Chiral XY chain with a biquadratic coupling in the potential (1 − cos x) + 0.8(1 − cos 2x)

An infinite classical chain has planar spins at angles xᵢ, and H = Σ [W(xᵢ₊₁ − xᵢ) + V(xᵢ)], with W(d) = 1 − cos(d − a) + 0.5(1 − cos 2d) and V(x) = (1 − cos x) + 0.8(1 − cos 2x). Bound the least energy per site, E₀, over all configurations and mean twists, for a = 35°, 55°, 85°, 120°, 135° and 170°.

Bounds are rounded outwards (lower ones down, upper ones up). Gaps come from the printed bounds.

Give the link from x to y the energy W(y − x) + (V(x) + V(y))/2 + u(y) − u(x). For any bounded u the last two terms telescope, so the cheapest link bounds E₀ from below. The symmetry (x, y) → (−y, −x) allows an odd u, so take u = Σ bₘ sin mx, with m = 1 to n. A linear program chooses the bₘ, and interval arithmetic on a refined grid, with a bound on the curvature between its points, proves each minimum. By periodicity only |y − x − a| ≤ π matters.

For a = 35°, the trial state, from a search of periodic ones, has every x = 0°. It gives E₀ ≤ 0.18085, while states with mean steps of 51.4° and 60° lie 552% and 645% higher (such comparisons use unrounded energies, and omit rivals with periods over 7 sites, which can lie closer or slightly lower). With u = 0 a cheapest link runs from about −4° to 4°, and changes sin x by 0.14, which a chain cannot do on average. Percentages are relative to the upper bound.

n | bₘ | lower bound | gap
0 | – | 0.1384 | 23%
1 | 0.59 | 0.18081 | 0.022%

For a = 55°, the trial state has every x = 0°. It gives E₀ ≤ 0.42643, while states with mean steps of 51.4° and 60° lie 192% and 224% higher. With u = 0 a cheapest link runs from about −6° to 6°, and changes sin x by 0.21.

n | bₘ | lower bound | gap
0 | – | 0.3343 | 22%
1 | 0.8 | 0.42637 | 0.014%

For a = 85°, the trial state has every x = 0°. It gives E₀ ≤ 0.91285, while states with mean steps of 51.4° and 60° lie 56% and 65% higher. With u = 0 a cheapest link runs from about −9° to 9°, and changes sin x by 0.31.

n | bₘ | lower bound | gap
0 | – | 0.756 | 17%
1 | 1.0 | 0.91284 | 0.0011%

For a = 120°, the trial state takes x = 10.3°, 180°, 349.7° and repeats 360° further on, a mean step of 120°. It gives E₀ ≤ 1.39734, while states with mean steps of 102.9° and 90° lie 0.45% and 0.81% higher. With u = 0 a cheapest link runs from about −10° to 10°, and changes sin x by 0.35.

n | bₘ | lower bound | gap
0 | – | 1.3539 | 3.1%
1 | 0.1 | 1.3859 | 0.82%
2 | 0.218, −0.047 | 1.39325 | 0.29%
3 | −0.436, −0.053, 0.231 | 1.39533 | 0.14%

For a = 135°, the trial state takes x = 0°, 180° and repeats 360° further on, a mean step of 180°. It gives E₀ ≤ 1.29290, while states with mean steps of 154.3° and 144° lie 2.0% and 2.8% higher. With u = 0 a cheapest link runs from about 4° to 172°, and changes sin x by 0.069.

n | bₘ | lower bound | gap
0 | – | 1.2202 | 5.6%
1 | 0.05 | 1.2219 | 5.5%
2 | 0.001, −0.347 | 1.29286 | 0.0031%

For a = 170°, the trial state takes x = 0°, 180° and repeats 360° further on, a mean step of 180°. It gives E₀ ≤ 1.01520, while states with mean steps of 154.3° and 144° lie 13% and 19% higher. With u = 0 a cheapest link runs from about 1° to 178°. A step is skipped if the linear program's unrounded optimum gains under 0.1% on the step before.

n | bₘ | lower bound | gap
0 | – | 1.01112 | 0.40%
1 | – | gains under 0.1% | –
2 | 0, −0.1 | 1.01509 | 0.011%

The lower bounds took 2 s.